Choosing moments to bound the energy of a C₁₂H₁₀ hydrocarbon with two squares in the Hubbard model

The molecule is C₁₂H₁₀, with the SMILES C=CC1=C(C=C)C(C2=CC=C2)=C1. Its 12 carbons, numbered in that order, have one π orbital each, and the 13 bonds are 1–2–3–4–5–6, 7–8–9–10–11, 3–12, 4–7, 7–12 and 8–11. The Hamiltonian is H = −t Σ hᵢⱼ + U Σ nᵢ↑nᵢ↓, where hᵢⱼ = Σσ (c†ᵢσ cⱼσ + h.c.) hops along a bond. Here t = 1 and U = 4, so energies are in units of t.

E₀ is the lowest energy of this finite lattice model with 12 π electrons. Which of 11 families of constraints raise a lower bound on it most?

Bounds are rounded outwards (lower ones down, upper ones up). Unless stated otherwise, gaps and percentages come from the printed numbers.

The Hückel levels are ±2.469, ±1.991, ±1.304, ±1.053, ±0.363 and 0 (twice), so 12 free electrons leave an open shell, with two in the two orbitals at 0, at a total of −14.36. With the interaction, the best determinant found, which breaks spin symmetry with |n↑ − n↓| up to 0.88, gives E₀ ≤ −5.783, and a Lanczos vector of spin 0 over 853,776 determinants gives E₀ ≤ −6.855. Their difference, 1.072, serves as the correlation energy.

A ground state makes the matrix ⟨A†B⟩ positive semidefinite for A, B in any list of operators, and has ⟨A†(Σnᵢ − 12)⟩ = 0, so the least ⟨H⟩ under these conditions is a lower bound. The first list has 1, cᵢσ, nᵢ, nᵢ↑nᵢ↓, cᵢ↑cᵢ↓, the spins Sᵢ and their adjoints. Averaging over spin rotations, particle–hole conjugation and the symmetry (9↔11) leaves 265 unknown moments, and the bound is −14.360, which up to rounding is no better than dropping the interaction. No state has the optimal moments found. They make atom 2 empty, single and double with probabilities p₀ = 0.000, p₁ = 1.000 and p₂ = 0.000, for which Cauchy–Schwarz limits √(⟨h₁₂⟩² + ⟨h₂₃⟩²) to √(8p₁)(√p₀ + √p₂) = 0.00, yet they have √(1.746² + 0.932²) = 1.98.

At atom 3 the equations of motion are
  [c₃↑, H] = −c₂↑ − c₄↑ − c₁₂↑ + 4n₃↓c₃↑,
  [n₃↓c₃↑, H] = 4n₃↓c₃↑ − (n₃↓c₂↑ − S⁻₃c₂↓ + c†₂↓c₃↑c₃↓) − (n₃↓c₄↑ − S⁻₃c₄↓ + c†₄↓c₃↑c₃↓) − (n₃↓c₁₂↑ − S⁻₃c₁₂↓ + c†₁₂↓c₃↑c₃↓).
They suggest some of these 11 candidates, each taken together with adjoints, spin-rotated images and i ↔ j:
- Hubbard operators: nᵢ↓cᵢ↑ on the 12 atoms
- hops: Σσ c†ᵢσ cⱼσ on the 13 bonds
- spin-flip hops: c†ᵢ↑cⱼ↓ on the 13 bonds
- spin-dressed electrons: Sᶻᵢcⱼ↑ + S⁻ᵢcⱼ↓ on the 13 bonds
- charge-dressed electrons: nᵢcⱼ↑ on the 13 bonds
- spin-3/2 operators: S⁺ᵢcⱼ↓ on the 13 bonds
- electron triples: cᵢ↑cᵢ↓cⱼ↑ on the 13 bonds
- distant charge dressings: nᵢcₖ↑ on the 14 pairs i, k two bonds apart
- distant pair dressings: c†ₖ↓cᵢ↑cᵢ↓ on the 14 pairs i, k two bonds apart
- two-site density matrices: ρ ⪰ 0 on the 13 bonds
- three-site density matrices: ρ ⪰ 0 on the 18 connected triples

Each round tries every candidate left. The table gives the share of the remaining gap that it closes, and the best is kept. A row ends when its family is kept. We stop after six rounds. Figures for sets whose bounds aren't printed use unrounded values.

candidate | round 1 | round 2 | round 3 | round 4 | round 5 | round 6
Hubbard operators | 83%
hops | 46% | 0% | 0% | 3% | 1% | 1%
spin-flip hops | 2% | 0% | 11% | 0% | 0% | 0%
spin-dressed electrons | 0% | 59%
charge-dressed electrons | 60% | 12% | 4% | 12%
spin-3/2 operators | 0% | 0% | 31% | 0% | 0% | 0%
electron triples | 0% | 0% | 0% | <0.1% | <0.1% | 0%
distant charge dressings | 0% | 8% | 2% | 9% | 15%
distant pair dressings | 0% | 5% | 2% | 11% | 14% | 11%
two-site density matrices | 35% | 0% | 0.1% | 0% | 0% | 0%
three-site density matrices | 69% | 37% | 41%

round | added | moments | largest block | seconds for the kept set | E₀ ≥ | gap/correlation energy
1 | Hubbard operators | 346 | 22 | 0.09 | −8.102 | 116%
2 | spin-dressed electrons | 648 | 44 | 0.3 | −7.362 | 47%
3 | three-site density matrices | 1092 | 44 | 2.2 | −7.153 | 28%
4 | charge-dressed electrons | 1486 | 66 | 3.6 | −7.118 | 25%
5 | distant charge dressings | 2156 | 91 | 8.4 | −7.078 | 21%
6 | distant pair dressings | 3156 | 116 | 17 | −7.054 | 19%

The spin-dressed electrons work together with the Hubbard operators: they raise the bound by under 0.001 in round 1, but by 0.740 in round 2. Once the Hubbard operators are in, the gain from three-site density matrices falls from 5.159 to 0.463. Leaving one family out of the final set multiplies its gap by 3.1 (Hubbard operators), 2.5 (spin-dressed electrons), 1.75 (three-site density matrices), 1.23 (charge-dressed electrons), 1.13 (distant charge dressings) and 1.12 (distant pair dressings).

Here are some uncertified moments of the optima found, beside the symmetry-averaged trial state's. Spin correlations are left out where the energy needn't fix them yet.

moment | round 1 | round 2 | round 6 | trial state
⟨n₁↑n₁↓⟩ | 0.059 | 0.065 | 0.070 | 0.071
⟨n₂↑n₂↓⟩ | 0.096 | 0.098 | 0.100 | 0.099
⟨n₃↑n₃↓⟩ | 0.097 | 0.103 | 0.106 | 0.107
⟨n₄↑n₄↓⟩ | 0.090 | 0.100 | 0.106 | 0.102
⟨n₅↑n₅↓⟩ | 0.098 | 0.098 | 0.102 | 0.100
⟨h₁₂⟩ | 1.230 | 1.227 | 1.238 | 1.272
⟨h₂₃⟩ | 0.928 | 0.846 | 0.794 | 0.742
⟨h₃₄⟩ | 0.748 | 0.748 | 0.758 | 0.734
⟨h₃,₁₂⟩ | 0.877 | 0.864 | 0.861 | 0.845
⟨h₄₅⟩ | 0.961 | 0.923 | 0.898 | 0.796
⟨S₁·S₂⟩ | – | −0.515 | −0.505 | −0.525
⟨S₂·S₃⟩ | – | −0.292 | −0.215 | −0.189
⟨S₃·S₄⟩ | – | −0.310 | −0.265 | −0.260
⟨S₃·S₁₂⟩ | – | −0.371 | −0.330 | −0.330

The mean occupations per one-electron orbital, each rounded on its own, are:

level | round 1 | round 2 | round 6 | trial state
−2.469 | 1.927 | 1.871 | 1.864 | 1.861
−1.991 | 1.894 | 1.841 | 1.829 | 1.819
−1.304 | 1.794 | 1.765 | 1.755 | 1.739
−1.053 | 1.725 | 1.720 | 1.711 | 1.685
−0.363 | 1.341 | 1.428 | 1.406 | 1.357
0.000 | 1.000 | 1.000 | 1.000 | 1.000
0.363 | 0.659 | 0.572 | 0.594 | 0.643
1.053 | 0.275 | 0.280 | 0.289 | 0.316
1.304 | 0.206 | 0.235 | 0.245 | 0.261
1.991 | 0.106 | 0.159 | 0.171 | 0.181
2.469 | 0.073 | 0.129 | 0.136 | 0.139

With the multipliers checked in interval arithmetic, the families kept give −7.054 ≤ E₀ ≤ −6.855. For other values of U, here is the bracket with the first list and Hubbard operators, and the share of it that one more family closes.

U | 1 | 2 | 8 | 16
E₀ ≤ | −11.796 | −9.707 | −4.110 | −2.201
E₀ ≥ | −12.178 | −10.504 | −5.360 | −3.058
hops | 0% | 0% | 0% | 0%
spin-flip hops | 0% | 0% | 0% | 0%
spin-dressed electrons | 63% | 61% | 60% | 62%
charge-dressed electrons | 9% | 10% | 16% | 16%
spin-3/2 operators | 0% | 0% | 0% | 0%
electron triples | 0% | 0% | 0% | 0%
distant charge dressings | 23% | 15% | 3% | 1%
distant pair dressings | 19% | 11% | 1% | 0.2%
two-site density matrices | 0% | 0% | 0% | 0%
three-site density matrices | 36% | 34% | 43% | 46%